Free energy of the Ising antiferromagnet on the stacked trellis lattice

The infinite stacked trellis lattice has sites A and B in each cell (x,y,z). The bonds are A–A(1,0,0), A–A(0,0,1), A–B, A–B(−1,0,0), A–B(0,−1,0), B–B(1,0,0), B–B(0,0,1) and their translates, where a bare letter means cell 0. Each site has a spin + or −, and δᵢⱼ is 1 for equal spins and 0 otherwise. The Boltzmann weight has a factor (5/6)^δᵢⱼ for each bond. Up to a shift of the energy's zero, that is H = −ΣJσᵢσⱼ with βJ = −0.091. Z sums these weights on a box of N sites with free boundaries. Bound p = lim (ln Z)/N, which is −βf per site.

Bounds are rounded outwards (lower ones down, upper ones up). Gaps and percentages come from the printed numbers.

The best product state found is uniform. By Gibbs–Bogoliubov, p is at least any state's entropy plus its mean log weight, here ln 2 + (7/4) ln(5/6), so p ≥ 0.3740.

Order the sites by z, then y, then x, then letter, and write the weight as a product of one factor W per site, which depends on that site and on a few earlier ones, its shield. Summing over the last site turns its W into a number R(shield), and so on backwards, so each site multiplies Z by between min R and max R. Moving a positive factor from some sites in one W to their translates in another leaves p unchanged, and can make R more even. Each site is numbered 0, and its shield 1, 2, … is the first k of its list, but always includes those before the semicolon, with which it interacts.
A: B(−1,0,0), A(−1,0,0), B(0,−1,0), A(0,0,−1); B(1,−1,0), A(1,0,−1), B(0,0,−1), B(1,0,−1), B(2,−1,0), A(2,0,−1), A(0,1,−1), B(2,0,−1), A(1,1,−1), B(−2,0,0)
B: A, B(−1,0,0), B(0,0,−1); B(1,0,−1), B(1,−1,0), A(1,0,−1), A(0,1,−1), B(2,−1,0), A(2,0,−1), A(1,1,−1), B(2,0,−1), B(0,1,−1), B(−1,1,−1), A(−1,1,−1)
Shield states are listed up to reversing all spins.

With nothing moved, only the sites that interact with site 0 matter.
A: W = (5/6)^(δ₀₁ + δ₀₂ + δ₀₃ + δ₀₄), so R(++++) = 0.482 + 1 = 1.482, R(++−−) = R(+−+−) = R(+−−+) = 2×0.6944 ≈ 1.389, and otherwise R = 1.412.
B: W = (5/6)^(δ₀₁ + δ₀₂ + δ₀₃), so R(+++) = 125/216 + 1 = 341/216, R(++−) = R(+−+) = R(+−−) = 25/36 + 5/6 = 55/36.
Hence, rounding outwards, 1.388 × 55/36 ≤ e^(2p) ≤ 1.483 × 341/216, and 0.375 ≤ p ≤ 0.426.

At k = 4, move factors from 1,2 of B to 0,1 of A and 2,3 of B to 0,4 of B.
A: W = (5/6)^(δ₀₁ + δ₀₂ + δ₀₃ + δ₀₄) · (42/41)^δ₀₁, so R(++++) = 0.494 + 1 = 1.494, R(+++−) = R(++−+) = R(+−++) = 0.593 + 0.833 = 1.426, R(++−−) = R(+−+−) = R(+−−+) = 0.7114 + 0.6944 ≈ 1.406, R(+−−−) = 0.8537 + 0.5787 ≈ 1.432.
B: W = (5/6)^(δ₀₁ + δ₀₂ + δ₀₃) · (41/42)^(−δ₀₄ + δ₁₂ + δ₂₃), so R(++++) = 0.565 + 0.953 = 1.518, R(+++−) = 0.5515 + 0.9762 ≈ 1.528, R(++−+) = R(+−−−) = 0.6944 + 0.8135 ≈ 1.508, R(++−−) = R(+−−+) = 0.678 + 0.833 = 1.511, R(+−++) = 0.7114 + 0.8333 ≈ 1.545, R(+−+−) = 0.694 + 0.854 = 1.548.
Hence, rounding outwards, 1.405 × 1.507 ≤ e^(2p) ≤ 1.495 × 1.549, and 0.375 ≤ p ≤ 0.420.

At k = 5, move factors from 2,3 of A to 0,5 of A; 1,2 of A to 0,1 of B; 1,2 of B to 0,1 of A and 2,3 of B to 0,4 of B.
A: W = (5/6)^(δ₀₁ + δ₀₂ + δ₀₃ + δ₀₄) · (68/67)^(δ₀₅ − δ₂₃) · (28/29)^δ₁₂ · (67/66)^δ₀₁, so R(+++++) = 1.424, R(++++−) = 1.431, R(+++−+) = 0.567 + 0.793 = 1.360, R(+++−−) = 1.363, R(++−++) = 1.380, R(++−+−) = 1.384, R(++−−+) = 1.361, R(++−−−) = 1.361, R(+−+++) = 1.430, R(+−++−) = 0.587 + 0.846 = 1.433, R(+−+−+) = 1.410, R(+−+−−) = 1.410, R(+−−++) = 1.389, R(+−−+−) = 1.389, R(+−−−+) = 1.416, R(+−−−−) = 1.412.
B: W = (5/6)^(δ₀₁ + δ₀₂ + δ₀₃) · (29/28)^δ₀₁ · (66/67)^δ₁₂ · (57/56)^(δ₀₄ − δ₂₃), so R(+++++) = R(++++−) = 1.558, R(+++−+) = R(+++−−) = 1.565, R(++−++) = R(++−+−) = 0.721 + 0.821 = 1.542, R(++−−+) = R(++−−−) = 1.544, R(+−+++) = R(+−++−) = 1.565, R(+−+−+) = R(+−+−−) = 0.719 + 0.848 = 1.567, R(+−−++) = R(+−−+−) = 1.545, R(+−−−+) = R(+−−−−) = 1.542.
Hence, rounding outwards, 1.359 × 1.542 ≤ e^(2p) ≤ 1.434 × 1.568, and 0.369 ≤ p ≤ 0.406.

Next, arbitrary moved factors are optimized for each side separately, the lower one by a local search. The upper bound is then the Markov entropy decomposition, which replaces the entropy per site by that of a site given its shield. Gaps are relative to Δ = p − 0.3741, the gain over uniformly random states, which is 0.0140 at the midpoint of the best bounds.
k | shield states | p ≥ | p ≤ | gap/Δ | time
3 | 12 | 0.376 | 0.404 | 200% | 0.08 s
4 | 16 | 0.376 | 0.403 | 193% | 0.08 s
5 | 32 | 0.377 | 0.399 | 157% | 0.1 s
6 | 64 | 0.380 | 0.397 | 121% | 0.1 s
8 | 256 | 0.3865 | 0.3898 | 24% | 0.2 s
10 | 1,024 | 0.3869 | 0.3893 | 17% | 0.5 s
12 | 4,096 | 0.3874 | 0.3888 | 10% | 2 s
14 | 16,384 | 0.38779 | 0.38843 | 4.6% | 17 s

The Bethe approximation, 0.38861, lies 1.3% of Δ above the best upper bound. At k = 8, the upper bound is 0.426 with nothing moved, no better with one-site factors, 0.3899 with pairs, no better with triples and 0.3898 with four-site factors, as with all factors.

The local distribution that attains the k = 14 upper bound has, uncertified, ⟨δᵢⱼ⟩ = 0.455, against 0.500 in the product state. With the weight (5/6)^(δᵢⱼ) changed to w^(δᵢⱼ), the bounds on p are these.
w | product state ≥ | k = 8 ≥ | k = 8 ≤
3/5 | −0.159 | −0.121 | −0.060
3/4 | 0.189 | 0.218 | 0.231
4/5 | 0.302 | 0.3207 | 0.3266
5/6 | 0.374 | 0.3865 | 0.3898
7/8 | 0.459 | 0.4663 | 0.4678
10/11 | 0.526 | 0.52999 | 0.53050
11/10 | 0.859 | 0.86375 | 0.86437